A relativistic kinetic energy with a quadratic-plus-quartic potential in two dimensions

(a) A particle in two dimensions has H = √(p² + M²) + V with M = 0 and V = r⁴ + r²/2 (ħ = c = 1). Enclose its lowest energy E₀.
(b) Enclose its lowest energy E₀ with angular momentum ℓ = 1. The rest is as in (a).
(c) Enclose its lowest energy E₀ with angular momentum ℓ = 3. The rest is as in (a).

Bounds are rounded outwards (lower ones down, upper ones up). Gaps and percentages come from the rounded numbers as printed.

(a) As e^(−t|p|) preserves positivity, Barta's |p| ≥ (|p|φ)/φ holds for φ > 0. On the Poisson kernel b(b² + r²)^(−3/2), and on its integral over b, |p| acts as −∂/∂b.

φ = (1/4 + r²)^(−1/2) gives |p| ≥ (1/2)/(1/4 + r²). With U = V + (1/2)/(1/4 + r²),
  (4r² + 1)(U − 9/8) = 4r⁶ + 3r⁴ − 4r² + 7/8 = (r² − 3/8)²(4r² + 47/8) + (1/8)(r² − 5/8)² ≥ 0
so E₀ ≥ 9/8 = 1.125.

φ = (1 + r²)^(−3/2) gives |p| ≥ (2 − r²)/(1 + r²). With U = V + (2 − r²)/(1 + r²),
  (r² + 1)(U − 37/25) = r⁶ + 3r⁴/2 − 99r²/50 + 13/25 = (r² − 2/5)²(r² + 511/320) + (45/64)(r² − 46/75)² ≥ 0
so E₀ ≥ 37/25 = 1.48.

Upper bound. The state ψ = e^(−a²r²/2) has ⟨H⟩ = √π·a/2 + 2/a⁴ + 1/(2a²). That is least near a = 1.65, and a = 5/3 gives E₀ ≤ 5√π/6 + 162/625 + 9/50 = 549/1250 + 5√π/6 < 1.917.

So 1.480 ≤ E₀ ≤ 1.917, a gap of 23% of the height above M + min V (1.91). Numerically (uncertified) E₀ ≈ 1.9126. On the same scale the lower bounds 1.125 and 1.480 miss it by 41% and 23%, and the upper by 0.23%.

(b) Writing ψ = re^(iθ)f(r) makes f a radial function in 4 dimensions, on which |p| acts as it does there. On the Poisson kernel b(b² + r²)^(−5/2), and on its integral over b, |p| acts as −∂/∂b.

φ = (4/9 + r²)^(−3/2) gives |p| ≥ 2/(4/9 + r²). With U = V + 2/(4/9 + r²),
  (9r² + 4)(U − 247/96) = 9r⁶ + 17r⁴/2 − 677r²/32 + 185/24 = (r² − 5/8)²(9r² + 3157/160) + (3/160)(r² − 5/24)² ≥ 0
so E₀ ≥ 247/96 > 2.572.

φ = (1 + r²)^(−5/2) gives |p| ≥ (4 − r²)/(1 + r²). With U = V + (4 − r²)/(1 + r²),
  (r² + 1)(U − 199/72) = r⁶ + 3r⁴/2 − 235r²/72 + 89/72 = (r² − 2/3)²(r² + 89/32) + 5r⁴/96 ≥ 0
so E₀ ≥ 199/72 > 2.763.

Upper bound. The state f = e^(−a²r²/2) has ⟨H⟩ = 3√π·a/4 + 6/a⁴ + 1/a². That is least near a = 1.88, and a = 2 gives E₀ ≤ 3√π/2 + 3/8 + 1/4 = 5/8 + 3√π/2 < 3.284.

So 2.763 ≤ E₀ ≤ 3.284, a gap of 16% of the height above M + min V (3.26). Numerically (uncertified) E₀ ≈ 3.2589. On the same scale the lower bounds 2.572 and 2.763 miss it by 21% and 15%, and the upper by 0.77%.

(c) Writing ψ = r³e^(3iθ)f(r) makes f a radial function in 8 dimensions, on which |p| acts as it does there. On the Poisson kernel b(b² + r²)^(−9/2), and on its integral over b, |p| acts as −∂/∂b.

φ = (1 + r²)^(−7/2) gives |p| ≥ 7/(1 + r²). With U = V + 7/(1 + r²),
  (r² + 1)(U − 59/12) = r⁶ + 3r⁴/2 − 53r²/12 + 25/12 = r²(r² − 3/4)² + 3(r² − 5/6)² + r²/48 ≥ 0
so E₀ ≥ 59/12 > 4.91.

φ = (1 + r²)^(−9/2) gives |p| ≥ (8 − r²)/(1 + r²). With U = V + (8 − r²)/(1 + r²),
  (r² + 1)(U − 199/40) = r⁶ + 3r⁴/2 − 219r²/40 + 121/40 = r²(r² − 1)² + (7/2)(r² − 37/40)² + 97/3200 ≥ 0
so E₀ ≥ 199/40 > 4.97.

Upper bound. The state f = e^(−a²r²/2) has ⟨H⟩ = 35√π·a/32 + 20/a⁴ + 2/a². That is least near a = 2.20, and a = 7/3 gives E₀ ≤ 245√π/96 + 1620/2401 + 18/49 < 5.57.

So 4.97 ≤ E₀ ≤ 5.57, a gap of 11% of the height above M + min V (5.53). Numerically (uncertified) E₀ ≈ 5.528. On the same scale the lower bounds 4.91 and 4.97 miss it by 11% and 10%, and the upper by 0.76%.